Moment hierarchy for the spin-1/2 Heisenberg model on the centred pyrochlore lattice, J = (1, 1)

Spins 1/2 sit on the infinite centred pyrochlore lattice (an extra site inside every tetrahedron). Its 3D cell has six sites (A1 to A4, B1, B2), and A2(0,1,0) is A2 shifted by (0,1,0) cells. Each cell's 20 bonds form two symmetry classes:
class 1, J₁ = 1: A1–A2, A1–A2(0,1,0), A1–A3, A1–A3(1,0,0), A1–A4, A1–A4(0,0,−1), A2–A3, A2–A3(1,−1,0), A2–A4, A2–A4(0,−1,−1), A3–A4, A3–A4(−1,0,−1) (making a connected net)
class 2, J₂ = 1: A1–B1, A1–B2, A2–B1(0,−1,0), A2–B2, A3–B1(−1,0,0), A3–B2, A4–B1(0,0,1), A4–B2 (spokes, making a connected net)
H = Σ J Sᵢ·Sⱼ counts each bond once, with ħ = 1. Bound the ground-state energy per site, e.

Bounds and proved ranges are rounded outwards (lower ends down, upper ends up), and a tiny safety margin can shift even round values. Gaps and percentages come from the printed numbers.

Let c₁, c₂ be the means of ⟨S·S⟩ over each class. Then e = 2c₁ + (4/3)c₂. Adding angular momenta shows 6c₁ + 4c₂ ≥ −3/2 on a 5-site simplex (A1, A2, A3, A4, B2). Multiplying by 1/3 gives e ≥ −0.5000.

Any state bounds e from above. These repeat a unit along the given cell vectors, perhaps with commuting or disjoint gates on top, so that interval arithmetic can evaluate them on the infinite lattice.
optimized unit | repeated by | e ≤
six unentangled spins | (1,0,0) (0,1,0) (0,0,1) | −0.2083
six spins with 20 commuting gates exp(−iθSᶻSᶻ), one a bond, in local axes | (1,0,0) (0,1,0) (0,0,1) | −0.3904
one 16-site and one 8-site cluster | (1,1,1) (1,0,2) (1,−1,−1) | −0.3899
one 16-site and one 8-site cluster joined by three 4-site and one 3-site gate | (1,0,0) (1,−1,1) (0,2,2) | −0.4128

The matrix ⟨P†Q⟩ over any list of operators is positive semidefinite in every state. A ground state averaged over symmetries keeps its energy, so entries can be equated under translations and 48 point operations, and many vanish or coincide by spin symmetries and time reversal. Optimizing over the remaining entries, or moments, is a semidefinite program, whose dual certificate is verified in interval arithmetic. Lists are centred on A1 and B1, with 1 included, and reach is the sum of an operator's sites' distances from the centre, in bonds. For example, with A1, A2, B1 as sites 0 to 2, the matrix's real part, summed over components, includes
P \ Q | S₀ | S₁ | S₂ | iS₀×S₁ | iS₀×S₂
S₀ | 3/4 | c₁ | c₂ | −c₁ | −c₂
S₁ | c₁ | 3/4 | ⟨S₁·S₂⟩ | c₁ | 0
S₂ | c₂ | ⟨S₁·S₂⟩ | 3/4 | 0 | c₂
iS₀×S₁ | −c₁ | c₁ | 0 | 3/8 − (1/2)c₁ | (1/2)⟨S₁·S₂⟩
iS₀×S₂ | −c₂ | 0 | c₂ | (1/2)⟨S₁·S₂⟩ | 3/8 − (1/2)c₂

rung | operators added (how many at each centre) | moments | e ≥ | relative gap to −0.4128 | uncertified c₁, c₂ | seconds
1 | Sᵢ to reach 1 (9+5) | 6 | −0.6251 | 51% | −0.188, −0.188 | <0.1
2 | Sᵢ to reach 3 (99+69) | 72 | −0.6251 | 51% | −0.188, −0.188 | <0.1
3 | Sᵢ·Sⱼ on bonds to reach 4 (80+50) | 188 | −0.5488 | 33% | −0.132, −0.214 | 0.2
4 | Sᵢ×Sⱼ on bonds to reach 3 (44+26) | 283 | −0.5084 | 23% | −0.122, −0.198 | 0.5
5 | rank-2 SᵢSⱼ on bonds to reach 4 (80+50) | 404 | −0.5084 | 23% | −0.122, −0.198 | 0.6
6 | products of spins two steps apart to reach 2 (120+48) | 833 | −0.5066 | 23% | −0.117, −0.204 | 2
7 | three-spin products to reach 2 (112+24) | 1145 | −0.4954 | 20% | −0.126, −0.182 | 3
8 | Sᵢ·Sⱼ on bonds to reach 7 (416+302); Sᵢ×Sⱼ on bonds to reach 5 (152+98); rank-2 SᵢSⱼ on bonds to reach 7 (416+302); three-spin products to reach 3 (240+104) | 5036 | −0.4686 | 14% | −0.112, −0.184 | 83
Rank 2 is the symmetric traceless part of the tensor product, and pairs two steps apart get all three products. Three-spin products live on connected triples, as Sᵢ(Sⱼ·Sₖ) and Sᵢ·(Sⱼ×Sₖ). The levels of a 5-site simplex require 6c₁ + 4c₂ ≥ −1.5, but rungs 1, 2, 3, 4, 5 and 6 have −1.880, −1.880, −1.648, −1.524, −1.524 and −1.518. Rung 7 has −1.484.

Starting from rung 7's −0.4954, each group of operators is either dropped or extended by one shell, and the extensions' gains were used to choose rung 8:
operators | e ≥ if dropped | next reach (how many) | moments | e ≥ if extended
Sᵢ | −0.4985 | 4 (207+153) | 1892 | −0.4954
Sᵢ·Sⱼ on bonds | −0.4973 | 5 (152+98) | 1429 | −0.4890
Sᵢ×Sⱼ on bonds | −0.4992 | 4 (80+50) | 1145 | −0.4954
rank-2 SᵢSⱼ on bonds | −0.4954 | 5 (152+98) | 1988 | −0.4954
products of spins two steps apart | −0.4962 | 3 (336+192) | 2314 | −0.4947
three-spin products | −0.5066 | 3 (240+104) | 1568 | −0.4694
Dropping three-spin products costs most, 0.0112 or 14% of that rung's gap. Of the extensions that were run, that of three-spin products gains most, 0.026 or 31% of that rung's gap. Adding Sᵢ·Sⱼ on bonds gained 0.0763 at first, but only 0.0019 of that is lost by dropping them now.

Rung 8 raises the −0.5000 worked out above to −0.4686, with a separate certificate that isn't printed. So −0.4686 ≤ e ≤ −0.4128, which is 0.2045 to 0.2603 below the unentangled state's −0.2083. Minimizing and maximizing a mean under rung 7 and e ≤ −0.4128 bounds it too.
symmetry-averaged mean | rung 8, uncertified | best trial state | proved range
c₁ | −0.112 | −0.087 | −0.185 to −0.028
c₂ | −0.184 | −0.180 | −0.268 to −0.032
S·S on A1–B1(−1,0,0) (2 steps) | 0.010 | not run | −0.126 to 0.133
S·S on A1–A2(1,0,0) (2 steps) | 0.017 | not run | −0.129 to 0.130
S·S on A1–A1(1,−1,0) (3 steps) | −0.046 | not run | ≥ −0.282
S·S on A1–B1(1,−1,0) (3 steps) | 0.001 | not run | −0.210 to 0.159
S·S on A1–B1(1,−1,1) (4 steps) | −0.017 | not run | not run

At other values of the spin S, rung 7 and a state with commuting gates, its repeating unit and angles chosen afresh for each row, give these bounds, beside the rung's uncertified means, all divided by S²:
S | e/S² ≥ | e/S² ≤ | relative gap | c₁ | c₂ | S·S on A1–B1(−1,0,0)
1 | −1.4377 | −1.1412 | 26% | −0.38 | −0.51 | 0.09
3/2 | −1.2424 | −1.0364 | 20% | −0.34 | −0.42 | 0.08
2 | −1.1428 | −0.9849 | 16% | −0.32 | −0.38 | 0.07
5/2 | −1.0823 | −0.9542 | 13% | −0.31 | −0.35 | 0.07
3 | −1.0417 | −0.9339 | 12% | −0.30 | −0.34 | 0.06